Proving the ground-state spin of a seven-site cluster with 15 bonds as a site energy varies

The seven sites have one orbital each, and the 15 bonds are 1–2–…–7, 1–3, 1–4, 1–6, 1–7, 2–4, 2–7, 3–7, 4–7 and 5–7. The Hamiltonian is H = −t Σ hᵢⱼ + U Σ nᵢ↑nᵢ↓, where hᵢⱼ = Σσ (c†ᵢσ cⱼσ + h.c.) hops along a bond. Here t = 1 and U = 8, so energies are in units of t.

Let H(λ) be this Hamiltonian with the energy of sites 2 and 3 raised by λ. E(S) is the finite model's lowest energy with eight electrons and total spin S. Which spin is lowest at each point of 0.5 ≤ λ ≤ 3?

Lower bounds are rounded down (after a tiny safety margin that can shift even round values), intervals where the spin is proved are rounded inwards, and those that contain a crossing outwards. Percentages come from the printed intervals.

Values on a grid prove nothing in between, but each E is a minimum of functions linear in λ, and so is concave. It therefore lies above the chord through any two lower bounds, between their points, and below the straight line ⟨H(λ)⟩ of any one trial state, whose slope is that state's occupation of the shifted sites. The lower bounds below come from verified Cholesky factorizations (the numbers of multiplets are 490 for S = 0 and 588 for S = 1; 0.6 s in all), and the lines from the lowest state at each point, rounded upwards.

λ | E(0) ≥ | line above E(0) | E(1) ≥ | line above E(1) | other spins ≥
0.5 | 3.9999 | 2.904 + 2.1921λ | 3.8840 | 2.7329 + 2.3023λ | 4.1378
1.5 | 6.1389 | 3.0009 + 2.0921λ | 6.1306 | 2.8406 + 2.1935λ | 6.4102
1.58 | 6.3060 | 3.0111 + 2.0855λ | 6.3058 | 2.8531 + 2.1854λ | 6.5884
2 | 7.1749 | 3.0689 + 2.0531λ | 7.2148 | 2.9272 + 2.1439λ | 7.5165
3 | 9.1933 | 3.239 + 1.9849λ | 9.3115 | 3.1608 + 2.0503λ | 9.6598

The lines above E(0) from λ = 2 and 3 meet at λ ≈ 2.494135, at a height of 8.1896. The nearest rival chord, under E(1), is at 8.2509 there and clears both ends too, so S = 0 on that whole interval. Between λ = 2 and 1.58, the chord under E(1) minus the line 3.0689 + 2.0531λ above E(0) goes from 0.0397 to −0.006998, which gives S = 0 from 2 down to 1.643. The points were chosen one at a time, each near the middle of a long stretch that was still open. Using every interval's chords and the lines from its two ends, they decide this much:

point added | proved | share of the range left open
0.5 and 3 | S = 1 on (0.5, 1.01); S = 0 on (2.37, 3) | 54%
2 | S = 1 on (0.5, 1.12); S = 0 on (1.77, 3) | 26%
1.5 | S = 1 on (0.5, 1.566); S = 0 on (1.611, 3) | 1.8%
1.58 | S = 1 on (0.5, 1.579); S = 0 on (1.585, 3) | 0.24%

The triplet and the singlet cross somewhere in 1.579 ≤ λ ≤ 1.585. At λ = 1.58 their lines' slopes are 2.1854 and 2.0855, so raising λ favours the singlet.